Handy–Bessis bounds for a superconducting island with Josephson energy 5 cos 3φ + 2 cos 4φ

A superconducting island has H = 4n² + V in units of its charging energy e²/2C, with V = 5 cos 3φ + 2 cos 4φ. The phase φ has period 2π, and n = −i d/dφ counts Cooper pairs, with no cut-off. V has local minima of −6.37 at φ ≈ ±0.942; a local minimum of −3.00 at φ = π; local maxima of 4.68 at φ ≈ ±1.91; a local maximum of 7.00 at φ = 0. Bound the lowest level, E₀.

Bounds, including derived ones, are rounded outwards (lower ones down, upper ones up). Widths come from the printed numbers.

The lowest state has no node, so cₜ = ∫ψ cos tφ dφ are the moments of a positive measure. For a test function h, (H − E)h = R with
  R = −4h″ + (5 cos 3φ + 2 cos 4φ − E)h.
At E = E₀, ∫Rψ dφ = 0. Taking h = cos tφ gives
  cₜ₊₄ + 2.5cₜ₊₃ + [4t² − E]cₜ + 2.5cₜ₋₃ + cₜ₋₄ = 0
With c₀ = 1, in terms of E, c₁, c₂ and c₃,
  c₄ = 0.5E − 2.5c₃
  c₅ = −1.25E − 4c₁ + Ec₁ − 2.5c₂ + 5.25c₃
  c₆ = 3.125E + 7.5c₁ − 2.5Ec₁ − 10.75c₂ + Ec₂ − 13.125c₃
  c₇ = (−40 − 125E − 316c₁ + 100Ec₁ + 430c₂ − 40Ec₂ − 51c₃ + 16Ec₃)/16
  c₈ = (168 − 399E + 16E² + 1500c₁ − 500Ec₁ − 2150c₂ + 200Ec₂ + 5375c₃ − 160Ec₃)/32

Their Toeplitz matrix must be positive. Where that fails, some h has R > 0, which the integral above forbids at E₀. At E = −1,
  h = 29 + 2 cos φ − 4 cos 3φ − cos 4φ
  h″ = −2 cos φ + 36 cos 3φ + 16 cos 4φ
  R = 18 + 3.5 cos φ + 5 cos 2φ − cos 3φ − 2 cos 4φ + 2 cos 5φ − 10 cos 6φ − 6.5 cos 7φ − cos 8φ
R is positive, with minimum 1.5 at φ ≈ ±1.93. As h > 0 too, the local energy E + R/h exceeds E, and E₀ > −1 (Barta).
At E = −0.39,
  h = 7097 + 407 cos φ − 59 cos 2φ − 988 cos 3φ − 237 cos 4φ − 3 cos 5φ + 17.4 cos 6φ + 8 cos 7φ + cos 8φ
  h″ = −407 cos φ + 236 cos 2φ + 8892 cos 3φ + 3792 cos 4φ + 75 cos 5φ − 626.4 cos 6φ − 392 cos 7φ − 64 cos 8φ
  R = 60.83 + 55.73 cos φ + 1.39 cos 2φ − 9.82 cos 3φ − 27.93 cos 4φ − 39.17 cos 5φ − 16.614 cos 6φ − 9.38 cos 7φ + 11.89 cos 8φ + 40.5 cos 9φ + 37.4 cos 10φ + 10.5 cos 11φ + cos 12φ
R is positive, with minimum 5.3 at φ ≈ ±2.74. Also h > 0, so E₀ > −0.39.
At E = −0.14,
  h = −624 − 12 cos φ + cos 2φ + 87 cos 3φ + 20 cos 4φ − cos 6φ
  h″ = 12 cos φ − 4 cos 2φ − 783 cos 3φ − 320 cos 4φ + 36 cos 6φ
  R = 150.14 + 89.82 cos φ − 13.86 cos 2φ + 9.68 cos 3φ + 4.8 cos 4φ − 9.5 cos 5φ + 74.36 cos 6φ + 137 cos 7φ + 20 cos 8φ − 2.5 cos 9φ − cos 10φ
R is positive, with minimum 4.6 at φ ≈ ±1.38. Here h < 0, so the local energy E + R/h is below E, and E₀ < −0.14.
At E = −0.372,
  h = −7040 − 380 cos φ + 56 cos 2φ + 980 cos 3φ + 234 cos 4φ + 2.4 cos 5φ − 17.4 cos 6φ − 8 cos 7φ − cos 8φ
  h″ = 380 cos φ − 224 cos 2φ − 8820 cos 3φ − 3744 cos 4φ − 60 cos 5φ + 626.4 cos 6φ + 392 cos 7φ + 64 cos 8φ
  R = 65.12 + 46.04 cos φ + 11.432 cos 2φ + 13.06 cos 3φ + 12.048 cos 4φ − 1.6072 cos 5φ − 6.0728 cos 6φ − 5.976 cos 7φ − 16.372 cos 8φ − 41.1 cos 9φ − 37.4 cos 10φ − 10.5 cos 11φ − cos 12φ
R is positive, with minimum 3.7 at φ ≈ ±0.684. Here h < 0, so the local energy E + R/h is below E, and E₀ < −0.372.
The table has the best bounds found as more moments are used, each with an exactly checked h. Diagonalization guides the search for E. The interval's width is relative to the first excitation energy, E₁ − E₀ ≈ 3.69.

moments up to | largest parity block | E₀ | width | seconds
harmonic 4 | 3 | [−6.4, 7.1] | 3.7 | 0.03
harmonic 6 | 4 | [−5.7, 4.1] | 2.7 | 0.03
harmonic 8 | 5 | [−0.80, −0.002] | 0.22 | 0.04
harmonic 10 | 6 | [−0.61, −0.16] | 0.12 | 0.04
harmonic 12 | 7 | [−0.388, −0.374] | 0.0038 | 0.06
harmonic 14 | 8 | [−0.3827, −0.3797] | 8.1×10⁻⁴ | 0.06
harmonic 16 | 9 | [−0.38121, −0.38110] | 3.0×10⁻⁵ | 0.09
harmonic 20 | 11 | [−0.38115794, −0.38115764] | 8.1×10⁻⁸ | 0.1

Perturbation theory about the free island multiplies its lowest state by 1 + h₁ + h₂ + …, with
  h₁ = (−40 cos 3φ − 9 cos 4φ)/288
  h₂ = (1764000 cos φ + 78400 cos 6φ + 36000 cos 7φ + 3969 cos 8φ)/32514048
Its energy term vanishes at orders 3 and 5. Its partial sums, of the terms as rounded, compare with the best bounds on E₀ as follows.

order | energy term | sum | (sum − nearer bound)/(E₁ − E₀)
0 and 1 | 0 | 0 | 0.10
2 | −109/288 ≈ −0.3784722 | −0.3784722 | 7.3×10⁻⁴
4 | ≈ −0.0025924 | −0.3810646 | 2.5×10⁻⁵
6 | ≈ −0.0001524 | −0.3812170 | −1.6×10⁻⁵

Let E* be the lowest level for V = 5 cos 3φ + cos 4φ. With test functions h,
  R = −4h″ + (5 cos 3φ + cos 4φ − E)h
  0.5cₜ₊₄ + 2.5cₜ₊₃ + [4t² − E]cₜ + 2.5cₜ₋₃ + 0.5cₜ₋₄ = 0
  c₄ = E − 5c₃
  c₅ = −5E − 8c₁ + 2Ec₁ − 5c₂ + 24c₃
  c₆ = 25E + 35c₁ − 10Ec₁ − 8c₂ + 2Ec₂ − 120c₃
At E = −0.9,
  h = 73 − 10 cos 3φ − cos 4φ
  h″ = 90 cos 3φ + 16 cos 4φ
  R = 40.2 − 7.5 cos φ − 4 cos 3φ + 8.1 cos 4φ − 25 cos 6φ − 7.5 cos 7φ − 0.5 cos 8φ
R is positive, with minimum 3.8 at φ = 0. Also h > 0, so E* > −0.9.
At E = −0.2,
  h = −510 − 4 cos φ + 70 cos 3φ + 8 cos 4φ − cos 6φ
  h″ = 4 cos φ − 630 cos 3φ − 128 cos 4φ + 36 cos 6φ
  R = 77 + 38.2 cos φ − 10.5 cos 2φ − 20.5 cos 3φ − 6.4 cos 4φ − 2 cos 5φ + 30.8 cos 6φ + 55 cos 7φ + 4 cos 8φ − 2.5 cos 9φ − 0.5 cos 10φ
R is positive, with minimum 5.2 at φ ≈ ±2.31. Here h < 0, so the local energy E + R/h is below E, and E* < −0.2.
Moments up to harmonic 20 put E* in [−0.35355656, −0.35355648], and E* − E₀ in [0.02760108, 0.02760146].